A Delsarte–Yudin test of the axes through a Reed–Solomon code of length 3 and dimension 3 over GF(3) as a ground state of exp(−2r²) on ℝP⁵

N = 27 undirected axes in ℝ⁶ act as classical particles. Two at an angle θ have the distance r = sin θ. The energy E sums exp(−2r²) over all 351 pairs, and E₀ is its minimum. The candidate is the axes through the values of all polynomials of degree below 3 over GF(3) at 3 fixed points, with each symbol replaced by a vertex of an equilateral triangle centred at 0 and the whole vector normalized.

Bounds are rounded outwards (lower ones down, upper ones up). Unlike other decimals, differences from a bound (also as percentages) use its printed value.

Words that differ in w places have the inner product 1 − (1/2)w. Any 3 symbols determine a word, so inclusion–exclusion counts its partners as 6 at w = 1, 12 at w = 2, 8 at w = 3. For axes these inner products are squared.

With t = cos²θ, a pair has f(t) = exp(2t − 2). The zonal polynomials of ℝP⁵ are P₁ = (6t − 1)/5, P₂ = (80t² − 48t + 3)/35, P₃ = (112t³ − 120t² + 30t − 1)/21, … Decimals are calculated from unrounded values, and then rounded.
t | partners n | f | P₁ | P₂ | P₃
0 | 12 | 0.135335 | −1/5 | 3/35 | −1/21
1/4 | 14 | 0.22313 | 1/10 | −4/35 | 1/28
So E/N = ½ Σ n f = 2.37392. The candidate's structure factors S_k = 1 + Σ n P_k are S₁ = 0, S₂ = 3/7, S₃ = 13/14, so it's a 1-design. Any configuration's S_k are sums of squares, and for h = Σ c_k P_k,
2E/N = 27c₀ − h(1) + Σ n (f − h) + Σ_(k≥1) c_k S_k.
A bound needs h ≤ f and c₁, c₂, … ≥ 0.

Interpolating f at its own 0, 1/4, 1/4 gives Newton coefficients 0.135335, 0.35118, 0.380323, and h = 0.201789 + 0.403577 P₁ + 0.166391 P₂. It proves E₀/N ≥ 2.3382, and misses the candidate by (c₂S₂)/2 ≈ 0.0357.

In an ideal 2-design, the 26 partners would have Σt = 7/2, Σt² = 11/16. Radau quadrature puts them at 0 and the root of 56t − 11, with weights 8.18, 17.82. The divided differences of f at 0, 11/56, 11/56 are
order 0: 0.135335, 0.20046, 0.20046
order 1: 0.331542, 0.400919
order 2: 0.353194
Newton's products expand as
t = 1/6 + (5/6) P₁
t(t − 11/56) = 5/168 + (113/336) P₁ + (7/16) P₂
So h = 0.201104 + 0.395067 P₁ + 0.154522 P₂. The slack f − h = t(t − 11/56)² f⁽³⁾(ξ)/6 is nonnegative, like every derivative of f. Hence E₀/N ≥ (27c₀ − h(1))/2 ≈ (27 × 0.201104 − 0.75069)/2, and
2.3395 ≤ E₀/N ≤ 2.3740.

These bounds differ by 0.0345, which is 12% of the 0.294 saved over random positions. Of the slack, 3.6% comes from t = 1/4 and 96.4% from S₂. The candidate is not a ground state: numerical descent reaches a verified E/N ≤ 2.3404, which is below the candidate's E/N by 0.0335, or 97% of the gap. So 2.3395 ≤ E₀/N ≤ 2.3404.

Lower degrees give 2.302 (degree 1, contacts at 0.135).